An exciton in one subband of a thick well in a magnetic field

The attraction v is the mean of 1/√(r² + z²) over a Gaussian separation z with standard deviation w = 0.1. In excitonic units the relative motion in the continuum plane has H = −½∇² + V, with V = −v + 0.0078125r² for equal masses and zero pseudomomentum in a field B = 0.25. Enclose E, the lowest level with angular momentum m = 2.

Bounds are rounded outwards (lower ones down, upper ones up), and coefficients so as to lower each tangent and raise the parabola. Gaps and percentages come from the printed numbers.

On radial functions, with measure r dr, H = −½(d²/dr² + (1/r)d/dr) + 2/r² + V. Near 0, v ≈ 7.979 ln(0.2119/r), and far out v ≈ 1/r − 0.005/r³. Since V ≥ −1/r, the Coulomb level with no nodes, n = 5/2, gives E ≥ −1²/(2·2.5²) = −2/25. V is convex in 1/r, so it lies above its tangent at r = 3.7, 0.3206 − 1.791/r. Hence E ≥ 0.3206 − 1.791²/(2·2.5²) ≥ 0.0639. V is concave in r², so it lies below the parabola −0.3486 + 0.0141r² that touches at r = 4.3. Its frequency is ω = √0.0282, so E ≤ −0.3486 + 3ω ≤ 0.1552.

The positive function ψ = r² (r + 46)^(202.4) exp(−4.78r) has
  Hψ/ψ = V − 11.4242 + 0.95/r + 978.472/(r + 46) − 20381.68/(r + 46)².
Interval arithmetic shows that this exceeds 0.104 everywhere, so by Barta's theorem E does too.
Some values, each from the unrounded v:
r | r·v | V | tangent | parabola | Hψ/ψ
0.1 | 0.790 | −7.90 | −17.6 | −0.348 | 1.81
0.4 | 0.972 | −2.43 | −4.16 | −0.346 | 0.142
1 | 0.995 | −0.987 | −1.47 | −0.335 | 0.130
2 | 0.999 | −0.468 | −0.575 | −0.292 | 0.121
3 | 0.999 | −0.263 | −0.276 | −0.222 | 0.110
4 | 1.00 | −0.125 | −0.127 | −0.123 | 0.105
6 | 1.00 | 0.115 | 0.0221 | 0.159 | 0.128
10 | 1.00 | 0.681 | 0.142 | 1.06 | 0.326
20 | 1.00 | 3.08 | 0.231 | 5.29 | 1.84

Temple's E ≥ ⟨H⟩ − variance/(ρ − ⟨H⟩) needs a floor ρ under all but one level of m = 2. The tangent at r = 4.7, with n = 7/2, gives 0.5176 − 2.622²/(2·3.5²) ≥ 0.2369. Counting nodes in a staircase below V gives ρ = 0.385. The trial φ = r² (1 + 0.96r)exp(−0.96r) has Hφ = r² (2.7648 − 0.442368r)exp(−0.96r) + Vφ, so ⟨H⟩ ≈ 0.2765 − 0.2960 + 0.1373 = 0.1178, the first term being kinetic, with variance 0.002457. Subtracting 0.002457/0.2672 gives E ≥ 0.1086.

Lehmann's and Ritz's bounds from r² (1 + αr)exp(−αr), with a geometric sequence of α chosen afresh in each row. The moments (uncertified) are Ritz's, and the variance is that of the mixture with the highest Temple bound. Gaps are relative to the last ⟨v⟩.
functions | first α | ratio | ⟨r⟩ | ⟨v⟩ | variance | lower | upper | gap/⟨v⟩ | seconds, given the α
1 | 0.96 | – | 3.93 | 0.296 | 0.0025 | 0.1086 | 0.1179 | 0.032 | 0.007
2 | 0.75 | 1.2 | 3.82 | 0.302 | 0.0013 | 0.1108 | 0.1155 | 0.016 | 0.009
3 | 1.2 | 1.2 | 3.88 | 0.293 | 3.7e-4 | 0.1128 | 0.1140 | 0.0041 | 0.009
5 | 0.7 | 1.2 | 3.88 | 0.293 | 9.7e-5 | 0.11350 | 0.11365 | 5.1e-4 | 0.01
8 | 0.7 | 1.2 | 3.87 | 0.293 | 8.7e-6 | 0.113592 | 0.113620 | 9.6e-5 | 0.02
12 | 0.7 | 1.2 | 3.87 | 0.293 | 1.3e-7 | 0.11361557 | 0.11361605 | 1.6e-6 | 0.03
17 | 0.4 | 1.2 | 3.87 | 0.293 | 1.4e-8 | 0.113615943 | 0.113615994 | 1.7e-7 | 0.05

So 0.113615943 ≤ E ≤ 0.113615994. Half of the variance comes from r < 6.7 with one function, and from r < 6.7 with 17. Relative to ⟨v⟩, the earlier lower bounds fall short of the best upper one by 66% (Coulomb), 17% (tangent) and 3.3% (Barta).

Varying w:
w | tangent | parabola | lower | upper
0.035 | 0.0638 | 0.1552 | 0.11342 | 0.11343
0.07 | 0.064 | 0.1551 | 0.11350 | 0.11351
0.1 | 0.0639 | 0.1552 | 0.11361 | 0.11362
0.14 | 0.064 | 0.1553 | 0.11381 | 0.11382
0.28 | 0.0646 | 0.1557 | 0.11496 | 0.11498